Cutting a C₁₄H₁₄ hydrocarbon with one hexagon into fragments: lower bounds in the Hubbard model

The molecule is C₁₄H₁₄, with the SMILES C=CC=C1C=CC=CC1=C(C=C)C=C. Its 14 carbons, numbered in that order, have one π orbital each, and the 14 bonds are 1–2–…–12, 13–14, 4–9 and 10–13. The Hamiltonian is H = −t Σ hᵢⱼ + U Σ nᵢ↑nᵢ↓, where hᵢⱼ = Σσ (c†ᵢσ cⱼσ + h.c.) hops along a bond. Here t = 1 and U = 2, so energies are in units of t.

We bound E₀, the lowest energy of this finite lattice model with 14 π electrons, using interacting pieces of at most six atoms.

Bounds are rounded outwards (lower ones down, upper ones up), unless marked “about”. Gaps and percentages come from the printed numbers.

From above, the best determinant found, which breaks spin symmetry with |n↑ − n↓| up to 0.60, gives −10.849 and a matrix-product state of bond dimension 200 gives E₀ ≤ −11.768, with a hopping energy of −16.5. For a lower bound, put xᵢ = nᵢ − 1 and qᵢ = xᵢ²/2. Since Σxᵢ = 0, the on-site terms equal 2Σqᵢ. If H is cut into pieces, E₀ is at least the sum of their lowest eigenvalues, each taken over all electron numbers N and spins S (Anderson's bound).

Start with the bonds. Each term is shared equally among those of the 14 pieces that contain it. Like pieces share a row.

piece | how many | N, S | energy ≥
−h₁₂ + 2q₁ + q₂ | 3 | 2, 0 | −1.3861
−h₂₃ + q₂ + q₃ | 4 | 2, 0 | −1.5616
−h₃₄ + q₃ + (2/3)q₄ | 5 | 2, 0 | −1.6263
−h₄₉ + (2/3)(q₄ + q₉) | 2 | 2, 0 | −1.6943

So E₀ ≥ −3×1.3861 − 4×1.5616 − 5×1.6263 − 2×1.6943 = −21.9248. The pieces' ground states disagree: ⟨q₁₁⟩ is 0.162 in {11, 12} but 0.199 in {10, 11} (the symmetry-averaged trial state has 0.169). Moving a little of a term to the piece where it contributes the higher energy raises the sum.

The next table tunes the shares, then adds a free-electron piece that spans the whole graph (its minimum is −Σ|one-electron levels|), and then lets overlapping pieces trade terms Sᵢ·Sⱼ, xᵢxⱼ and longer hops that cancel in the sum. A piece that lies inside a larger one is dropped. A linking piece is a bond that those rings miss, with its neighbours if that makes at most six.

pieces | how many | atoms in each | equal | tuned | free piece | trades | gap/hopping energy | seconds
bonds | 14 | 2 | −21.93 | −21.87 | −15.54 | −15.54 | 23% | 2.1
stars (an atom and its neighbours) | 11 | 3–4 | −14.16 | −13.11 | −13.08 | −13.03 | 7.6% | 3.0
connected triples | 17 | 3 | −15.31 | −14.20 | −13.50 | −13.44 | 10% | 4.9
hexagons with linking pieces | 6 | 4–6 | −14.07 | −12.55 | −12.55 | −12.32 | 3.3% | 18
connected sets of four | 25 | 4 | −15.82 | −12.94 | −12.92 | −12.53 | 4.6% | 21
bonds with all their neighbours | 11 | 4–6 | −14.55 | −12.84 | −12.81 | −12.32 | 3.3% | 26

For the bonds with all their neighbours, the three steps remove 61%, 1% and 18% of the equal shares' gap. Without the free piece, the tuned bonds do worse than simply dropping U, which gives about −17.62.

Here is a whole certificate on the hexagons with linking pieces, with the shares from the column “tuned” rounded. Copies are images under the symmetry (11↔13, 12↔14). A piece's slack is its mean in the symmetry-averaged trial state less its bound.

piece | copies | N, S | energy ≥ | slack
−h₁₂ − 0.95h₂₃ − 0.2h₃₄ + 2q₁ + 2.1q₂ + 1.2q₃ − 0.25q₄ | 1 | 4, 0 | −2.021 | 0.091
−0.05h₂₃ − 0.8h₃₄ − 0.65h₄₅ − 0.6h₄₉ − 0.1q₂ + 0.8q₃ + 2.35q₄ | 1 | tie, 3 to 7 electrons | −1.815 | 0.208
−0.35h₄₅ + 0.1h₄₉ − (h₅₆ + h₆₇ + h₇₈) − 0.4h₈₉ − 0.05(q₄ + q₉) + 2(q₅ + q₆ + q₇) + 1.85q₈ | 1 | 6, 0 | −3.240 | 0.073
−0.5h₄₉ − 0.6h₈₉ − 0.7h₉,₁₀ − 0.1(h₁₀,₁₁ + h₁₀,₁₃) − 0.05q₄ + 0.15q₈ + 2.05q₉ + 0.6q₁₀ | 1 | tie, 5 to 7 electrons | −1.717 | 0.235
−0.15(h₉,₁₀ + h₁₀,₁₃) − 0.75h₁₀,₁₁ − h₁₁,₁₂ + 0.7q₁₀ + 2(q₁₁ + q₁₂) | 2 | tie, 4 to 6 electrons | −1.890 | 0.099

So E₀ ≥ −2.021 − 1.815 − 3.240 − 1.717 − 2×1.890 = −12.573. The slacks of all copies add up to 0.805, which is this certificate's gap, and 29% of that lies in the piece on {4, 8, 9, 10, 11, 13}. The best entry in the table of all the cuts gives −12.32 ≤ E₀ ≤ −11.768.